The cost of spin 29/2 in Zr⁹⁺

In atomic units and in the continuum, 31 electrons around a fixed charge 40 have H = Σ (pᵢ²/2 − 40/rᵢ) + Σ 1/rᵢⱼ, with 465 pairs. E is the lowest energy, and E′ the lowest with 30 spins up and 1 down (total spin at least 29/2). Bound Δ = E′ − E.

Final and intermediate bounds are rounded outwards (lower ones down, upper ones up), with their coefficients rounded in the safe direction. Percentages come from the printed numbers.

1. Bare shells. Each spin has n² places at −800/n². Freely filled, the shells hold 2, 8, 18, 3. At spin 29/2 they hold 1, 4, 9, 16 up and 1 down. Without repulsion,
E ≥ −800·(2 + 8/4 + 18/9 + 3/16) = −4950,
E′ ≥ −800·(2 + 4/4 + 9/9 + 16/16) = −4000.

2. Screened shells. Let v = δ/(e^(δr) − 1). Lowering the centrifugal 1/r² to v² + δv makes −40v solvable (Eckart), with levels −(40/n − nδ/2)²/2 for all ℓ < n. Once n²δ ≥ 80 a level counts as 0, which is higher. The two fillings give at least
S = −(40 − δ/2)² − 4(20 − δ)² − 9(40/3 − 3δ/2)² = −4800 + 560δ − 49δ²/2, if δ ≥ 5, which unbinds n = 4 and leaves 3 of the 31 at zero energy;
S′ = −(40 − δ/2)² − 2(20 − δ)² − (9/2)(40/3 − 3δ/2)² − 8(10 − 2δ)² = −4000 + 620δ − 355δ²/8.
A cloud with potential Q(1/r − v) turns p²/2 − 40/r into Q/40 of the screened operator plus 1 − Q/40 of the bare one, and each is filled separately.

3. Onsager's inequality. The kernel (1 − e^(−μr))/r < 1/r is positive definite, and completing its square about a potential u(r)/r with u(0) = 0 gives Σ 1/rᵢⱼ ≥ Σ u(rᵢ)/rᵢ − ½∫(u′² + u″²/μ²)dr − 31μ/2. For u = Q(1 − rv) the integral term is Q²(δ + δ³/(5μ²))(15 − π²)/36, and (15 − π²)/36 < 1/7. Here and below, the rows show each energy's best Q from a scan of integers, and one other.
Q = 31, μ = 1.5δ: E ≥ (31/40)S − (9/40)·4950 − (961/7 + 961/(35·1.5²) + 31·1.5/2)δ ≥ −4834 + 261.2δ − 18.99δ², at least −3936 for δ = 6.9.
Q = 35, μ = 1.7δ: E ≥ (7/8)S − (1/8)·4950 − (1225/7 + 1225/(35·1.7²) + 31·1.7/2)δ ≥ −4819 + 276.5δ − 21.44δ², at least −3928 for δ = 6.4.
Q = 31, μ = 1.5δ: E′ ≥ (31/40)S′ − (9/40)·4000 − (961/7 + 961/(35·1.5²) + 31·1.5/2)δ ≥ −4000 + 307.7δ − 34.40δ², at least −3312 for δ = 4.5.
Q = 35, μ = 1.7δ: E′ ≥ (7/8)S′ − (1/8)·4000 − (1225/7 + 1225/(35·1.7²) + 31·1.7/2)δ ≥ −4000 + 329.0δ − 38.83δ², at least −3304 for δ = 4.2.

4. Trial states. For this bound, take the fillings 1s² 2p⁶ 2s² 3d¹⁰ 3s² 3p⁶ 4f³ and 1s² 2p³ 2s¹ 3d⁵ 3s¹ 3p³ 4f⁷ 4s¹ 4p³ 4d⁵, which needn't be the atom's own. Average over determinants and drop exchange. By Newton's theorem each pair repels by at most ⟨1/r⟩ of its later member, so each subshell sees a point charge Z* and can be hydrogenic. Within a nodeless one there is a further factor 1 − C(4n, 2n)/16ⁿ, at most 5/8 for 1s, 0.73 for 2p, 0.78 for 3d and 0.81 for 4f. Some combination of hydrogenic 3d and 4d is orthogonal to the 3d already chosen, and serves as 4d with energy at most −Z*²/32; likewise for 2s, 3s, 3p, 4s and 4p.
1s²: Z* = 40 − 5/16 = 39.6875, energy −2·39.6875²/2 ≤ −1575
2p⁶: Z* = 40 − 2 − 2.5·0.73 = 36.175, energy −6·36.175²/8 ≤ −981
2s²: Z* = 40 − 8 − 0.5 = 31.5, energy −2·31.5²/8 ≤ −248
3d¹⁰: Z* = 40 − 10 − 4.5·0.78 = 26.49, energy −10·26.49²/18 ≤ −389
3s²: Z* = 40 − 20 − 0.5 = 19.5, energy −2·19.5²/18 ≤ −42
3p⁶: Z* = 40 − 22 − 2.5 = 15.5, energy −6·15.5²/18 ≤ −80
4f³: Z* = 40 − 28 − 0.81 = 11.19, energy −3·11.19²/32 ≤ −11
The sum gives E ≤ −3326.
1s²: Z* = 40 − 5/16 = 39.6875, energy −2·39.6875²/2 ≤ −1575
2p³ (3↑, 0↓): Z* = 40 − 2 − 0.73 = 37.27, energy −3·37.27²/8 ≤ −520
2s¹ (1↑, 0↓): Z* = 40 − 5 = 35, energy −35²/8 ≤ −153
3d⁵ (5↑, 0↓): Z* = 40 − 6 − 2·0.78 = 32.44, energy −5·32.44²/18 ≤ −292
3s¹ (1↑, 0↓): Z* = 40 − 11 = 29, energy −29²/18 ≤ −46
3p³ (3↑, 0↓): Z* = 40 − 12 − 1 = 27, energy −3·27²/18 ≤ −121
4f⁷ (7↑, 0↓): Z* = 40 − 15 − 3·0.81 = 22.57, energy −7·22.57²/32 ≤ −111
4s¹ (1↑, 0↓): Z* = 40 − 22 = 18, energy −18²/32 ≤ −10
4p³ (3↑, 0↓): Z* = 40 − 23 − 1 = 16, energy −3·16²/32 = −24
4d⁵ (5↑, 0↓): Z* = 40 − 26 − 2 = 12, energy −5·12²/32 ≤ −22
The sum gives E′ ≤ −2874.

Result: Δ ≥ 3326 − 3304 = 22 and Δ ≤ 3928 − 2874 = 1054. So the ground state of Zr⁹⁺ has spin at most 27/2. The bare shells alone give Δ ≥ −674, so the proof needs the screening. The interval from 22 to 1054 is 109% as wide as the bare value of Δ, which step 1 puts at 4950 − 4000 = 950. A numerical mean field gives −3515 and −3009, so Δ ≈ 506 (uncertified).

Second case. E is the lowest energy, and E′ the lowest with 29 spins up and 2 down (total spin at least 27/2).

1. Bare shells. Each spin has n² places at −800/n². Freely filled, the shells hold 2, 8, 18, 3. At spin 27/2 they hold 1, 4, 9, 15 up and 1, 1 down. Without repulsion,
E ≥ −800·(2 + 8/4 + 18/9 + 3/16) = −4950,
E′ ≥ −800·(2 + 5/4 + 9/9 + 15/16) = −4150.

2. Screened shells. The two fillings give at least
S = −(40 − δ/2)² − 4(20 − δ)² − 9(40/3 − 3δ/2)² = −4800 + 560δ − 49δ²/2, if δ ≥ 5, which unbinds n = 4 and leaves 3 of the 31 at zero energy;
S′ = −(40 − δ/2)² − (5/2)(20 − δ)² − (9/2)(40/3 − 3δ/2)² − (15/2)(10 − 2δ)² = −4150 + 620δ − 343δ²/8.

3. Onsager's inequality. The kernel (1 − e^(−μr))/r < 1/r is positive definite, and completing its square about a potential u(r)/r with u(0) = 0 gives Σ 1/rᵢⱼ ≥ Σ u(rᵢ)/rᵢ − ½∫(u′² + u″²/μ²)dr − 31μ/2.
Q = 31, μ = 1.5δ: E ≥ (31/40)S − (9/40)·4950 − (961/7 + 961/(35·1.5²) + 31·1.5/2)δ ≥ −4834 + 261.2δ − 18.99δ², at least −3936 for δ = 6.9.
Q = 35, μ = 1.7δ: E ≥ (7/8)S − (1/8)·4950 − (1225/7 + 1225/(35·1.7²) + 31·1.7/2)δ ≥ −4819 + 276.5δ − 21.44δ², at least −3928 for δ = 6.4.
Q = 31, μ = 1.5δ: E′ ≥ (31/40)S′ − (9/40)·4150 − (961/7 + 961/(35·1.5²) + 31·1.5/2)δ ≥ −4150 + 307.7δ − 33.23δ², at least −3438 for δ = 4.6.
Q = 35, μ = 1.7δ: E′ ≥ (7/8)S′ − (1/8)·4150 − (1225/7 + 1225/(35·1.7²) + 31·1.7/2)δ ≥ −4150 + 329.0δ − 37.52δ², at least −3429 for δ = 4.4.

4. Trial states.
1s²: Z* = 40 − 5/16 = 39.6875, energy −2·39.6875²/2 ≤ −1575
2p⁶: Z* = 40 − 2 − 2.5·0.73 = 36.175, energy −6·36.175²/8 ≤ −981
2s²: Z* = 40 − 8 − 0.5 = 31.5, energy −2·31.5²/8 ≤ −248
3d¹⁰: Z* = 40 − 10 − 4.5·0.78 = 26.49, energy −10·26.49²/18 ≤ −389
3s²: Z* = 40 − 20 − 0.5 = 19.5, energy −2·19.5²/18 ≤ −42
3p⁶: Z* = 40 − 22 − 2.5 = 15.5, energy −6·15.5²/18 ≤ −80
4f³: Z* = 40 − 28 − 0.81 = 11.19, energy −3·11.19²/32 ≤ −11
The sum gives E ≤ −3326.
1s²: Z* = 40 − 5/16 = 39.6875, energy −2·39.6875²/2 ≤ −1575
2p⁴ (3↑, 1↓): Z* = 40 − 2 − 1.5·0.73 = 36.905, energy −4·36.905²/8 ≤ −680
2s¹ (1↑, 0↓): Z* = 40 − 6 = 34, energy −34²/8 ≤ −144
3d⁵ (5↑, 0↓): Z* = 40 − 7 − 2·0.78 = 31.44, energy −5·31.44²/18 ≤ −274
3s¹ (1↑, 0↓): Z* = 40 − 12 = 28, energy −28²/18 ≤ −43
3p³ (3↑, 0↓): Z* = 40 − 13 − 1 = 26, energy −3·26²/18 ≤ −112
4f⁷ (7↑, 0↓): Z* = 40 − 16 − 3·0.81 = 21.57, energy −7·21.57²/32 ≤ −101
4s¹ (1↑, 0↓): Z* = 40 − 23 = 17, energy −17²/32 ≤ −9.0
4p³ (3↑, 0↓): Z* = 40 − 24 − 1 = 15, energy −3·15²/32 ≤ −21
4d⁴ (4↑, 0↓): Z* = 40 − 27 − 1.5 = 11.5, energy −4·11.5²/32 ≤ −16
The sum gives E′ ≤ −2975.

Result: Δ ≥ 3326 − 3429 = −103 and Δ ≤ 3928 − 2975 = 953. The first says less than the trivial Δ ≥ 0, so these bounds don't exclude spin 27/2 from the ground state. The interval from 0 to 953 is 119% as wide as the bare value of Δ, which step 1 puts at 4950 − 4150 = 800. A numerical mean field gives −3515 and −3116, so Δ ≈ 399 (uncertified).